Exactly solvable pieces for the SU(3) Heisenberg model on the doubled hexagonal close-packed lattice, J = (1, 1, 1)

SU(3) spins, each with three colours, sit on the infinite doubled hexagonal close-packed lattice (two copies, or layers, joined site by site). Its 3D cell has four sites (A1 to A4), and A1(1,0,0) is A1 shifted by (1,0,0) cells. Each cell's 26 bonds form three symmetry classes:
class 1, J₁ = 1: A1–A1(1,0,0), A1–A1(0,1,0), A1–A1(1,1,0), A2–A2(1,0,0), A2–A2(0,1,0), A2–A2(1,1,0), A3–A3(1,0,0), A3–A3(0,1,0), A3–A3(1,1,0), A4–A4(1,0,0), A4–A4(0,1,0), A4–A4(1,1,0) (in a layer, making sheets)
class 2, J₂ = 1: A1–A3, A1–A3(−1,0,0), A1–A3(0,1,0), A1–A3(0,0,−1), A1–A3(−1,0,−1), A1–A3(0,1,−1), A2–A4, A2–A4(−1,0,0), A2–A4(0,1,0), A2–A4(0,0,−1), A2–A4(−1,0,−1), A2–A4(0,1,−1) (in a layer, making separate nets)
class 3, J₃ = 1: A1–A2, A3–A4 (rungs, making dimers)
H = Σ J Pᵢⱼ counts each bond once, and Pᵢⱼ swaps two sites' colours. Bound the ground-state energy per site, e.

Decimal bounds are rounded outwards (lower ones down, upper ones up). Gaps and percentages come from the printed numbers.

Let pₖ be the mean of ⟨P⟩ over class k. The classes have 3, 3 and 1/2 bonds per site, so e = 3p₁ + 3p₂ + (1/2)p₃. An operator inequality on a small piece, averaged over its symmetry copies, constrains p₁, p₂ and p₃ in any state. Minimizing e under such constraints gives a lower bound. A piece's sites are numbered as listed. The sum C of all swaps within a set equals Σ (column − row) over the boxes of its Young diagram, which has at most three rows, and subsets' diagrams combine by the Littlewood–Richardson rule. Diagrams are given by row lengths, in the order of the C terms.

Single bonds allow −1 ≤ p₁, p₂, p₃ ≤ 1, so e ≥ −13/2, with the optimum p = (−1, −1, −1).

Stars.
(a) On the 13-arm star {A1, A2, A3, A1(1,0,0), A1(−1,0,0), A1(0,1,0), A1(0,−1,0), A3(−1,0,0), A3(0,1,0), A3(0,0,−1), A1(1,1,0), A1(−1,−1,0), A3(−1,0,−1), A3(0,1,−1)}, the sum of the 13 swaps = C(1…14) − C(2…14) has minimum −2, at [7,6,1] [7,6] (C = 28, 30), [8,5,1] [8,5] (C = 31, 33), [9,4,1] [9,4] (C = 36, 38) and others, and next −1. Its six class-1, six class-2 and one class-3 bonds give 6p₁ + 6p₂ + p₃ ≥ −2, which the last optimum's −13 violates.
By (a), e = (1/2)(6p₁ + 6p₂ + p₃) ≥ −1, now at p = (0, −1/3, 0).

Simplices.
(b) On the tetrahedron {A1, A3, A3(−1,0,0), A3(0,1,0)}, P₁₂+P₁₃+P₁₄+P₂₃+P₂₄+P₃₄ = C(1…4) has minimum −2, at [2,1,1], and next 0, at [2,2]. Its bonds 2–3, 2–4, 3–4 (class 1) and 1–2, 1–3, 1–4 (class 2) give 3p₁ + 3p₂ ≥ −2, which the last optimum's −1 satisfies.
They gain nothing, as p = (0, −1/3, 0) still satisfies all 3 inequalities kept for these pieces. The others are 3p₁ ≥ −3, from equal weights on the triangle {A1, A1(1,0,0), A1(1,1,0)}; and p₁ + 2p₂ ≥ −3, from equal weights on the triangle {A1, A3, A3(0,1,0)}.

Complete multipartite pieces.
(c) On the square {A1, A2(1,0,0), A2, A1(1,0,0)} (opposite corners first), P₁₃+P₁₄+P₂₃+P₂₄ = C(1…4) − C(3,4) − C(1,2) has minimum −2, at [2,1,1] [2] [1,1] (C = −2, 1, −1) and [2,2] [2] [2] (C = 0, 1, 1), up to swapping like groups of sites, and next 0, for example at [2,1,1] [1,1] [1,1] (C = −2, −1, −1). Its bonds 1–4, 2–3 (class 1) and 1–3, 2–4 (class 3) give 2p₁ + 2p₃ ≥ −2, which the last optimum's 0 satisfies.
They gain nothing, as p = (0, −1/3, 0) still satisfies all 9 inequalities kept for these pieces. The others aren't listed here.

Pieces with weighted inner bonds gain nothing, as p = (0, −1/3, 0) still satisfies all 60 inequalities kept for these pieces, which aren't listed here.

Trial states give upper bounds.
A group of n sites, antisymmetrized in n colours, has P = −1 inside. Between groups of n and m sites with s colours in common, ⟨P⟩ = s/(nm).
Colour {A1, A3} with 1,2, {A2, A4(0,0,−1)} with 1,3, {A1(0,1,0), A3(0,2,0)} with 1,3, {A2(0,1,0), A4(0,2,−1)} with 2,3, {A3(0,1,0), A1(1,1,0)} with 2,3 and {A4(0,1,0), A2(1,1,0)} with 1,2, and repeat by (2,1,0), (1,2,0) and (0,0,1). Then p₁ = 1/4, p₂ = (6 × (−1) + 24 × 1/4 + 6 × 1/2)/36 = 1/12 and p₃ = 1/4, so e ≤ 9/8 = 1.125.
Colour {A1, A1(−1,0,0), A1(0,1,0)} with 1,2,3, {A2, A4, A4(0,1,0)} with 1,2,3, {A3, A3(1,0,0), A3(0,−1,0)} with 1,2,3 and {A2(0,1,0), A2(0,2,0), A4(0,2,0)} with 1,2,3, and repeat by (2,1,0), (1,2,0) and (0,0,1). Then p₁ = (8 × (−1) + 28 × 1/3)/36 = 1/27, p₂ = (4 × (−1) + 32 × 1/3)/36 = 5/27 and p₃ = 1/3, so e ≤ 5/6 < 0.8334.
Random colours have e = 13/6, and the second state gains 4/3 on that.

Each row keeps the pieces above it, except in the last column. Gaps run from the exact fractions above to the 5/6 of the second state, relative to that gain.
pieces added | inequalities kept for these pieces (the strongest for each left side) | e ≥ | gap | e ≥ from these and single bonds
single bonds | 6 | −6.5000 | 550% | −6.5000
stars | 13 | −1.0000 | 138% | −1.0000
simplices | 3 | −1.0000 | 138% | −2.5000
complete multipartite pieces | 9 | −1.0000 | 138% | −2.3334
pieces with weighted inner bonds | 60 | −1.0000 | 138% | −2.0000
The last column also rests on:
  4p₁ + 5p₂ ≥ −3, from equal weights on the complete multipartite graph of 1 + 1 + 4 sites {A1, A3, A1(1,0,0), A1(0,−1,0), A3(−1,0,0), A3(0,1,0)}
  5p₁ + 4p₂ ≥ −3, from equal weights on the complete multipartite graph of 1 + 1 + 4 sites {A1, A1(1,0,0), A3, A1(0,−1,0), A3(0,0,−1), A1(1,1,0)}
  10p₁ + 5p₂ ≥ −5, from weights 2 (1–2, 1–3, 1–4, 1–5, 2–3, 2–4, 2–5) and 1 (4–5) on the 5-site piece {A1, A1(1,0,0), A1(1,1,0), A3, A1(0,−1,0)}
  6p₁ + 18p₂ + 3p₃ ≥ −6, from weights 3 (1–2, 1–3, 1–4, 1–5, 1–6, 1–7, 1–8) and 1 (3–4, 3–5, 4–5, 6–7, 6–8, 7–8) on the 8-site piece {A1, A2, A3, A3(−1,0,0), A3(0,1,0), A3(0,0,−1), A3(−1,0,−1), A3(0,1,−1)}
  for simplices, e = (1/2)p₃ + (3p₁ + 3p₂) ≥ −1/2 − 2 = −5/2
  for complete multipartite pieces, e = (1/4)(2p₁ + 2p₃) + (5/9)(4p₁ + 5p₂) + (1/18)(5p₁ + 4p₂) ≥ −1/2 − 5/3 − 1/6 = −7/3
  for pieces with weighted inner bonds, e = (1/5)p₃ + (6/25)(10p₁ + 5p₂) + (1/10)(6p₁ + 18p₂ + 3p₃) ≥ −1/5 − 6/5 − 3/5 = −2
Of the inequalities kept in all rows together, 76 aren't printed above, as no bound in the table needs them.

So −1.0000 ≤ e ≤ 0.8334.

With unweighted pieces alone, the bound depends on the number of colours as follows:
colours | inequalities that decide | e ≥
2 | p₃ ≥ −1 (bond); 3p₁ ≥ 0 (triangle); 3p₁ + 6p₂ ≥ 1 (triangular bipyramid) | 0
3 | 6p₁ + 6p₂ + p₃ ≥ −2 (13-arm star) | −1
4 | 6p₁ + 6p₂ + p₃ ≥ −3 (13-arm star) | −3/2
5 | 6p₁ + 6p₂ + p₃ ≥ −4 (13-arm star) | −2
6 | 6p₁ + 6p₂ + p₃ ≥ −5 (13-arm star) | −5/2
8 | 6p₁ + 6p₂ + p₃ ≥ −7 (13-arm star) | −7/2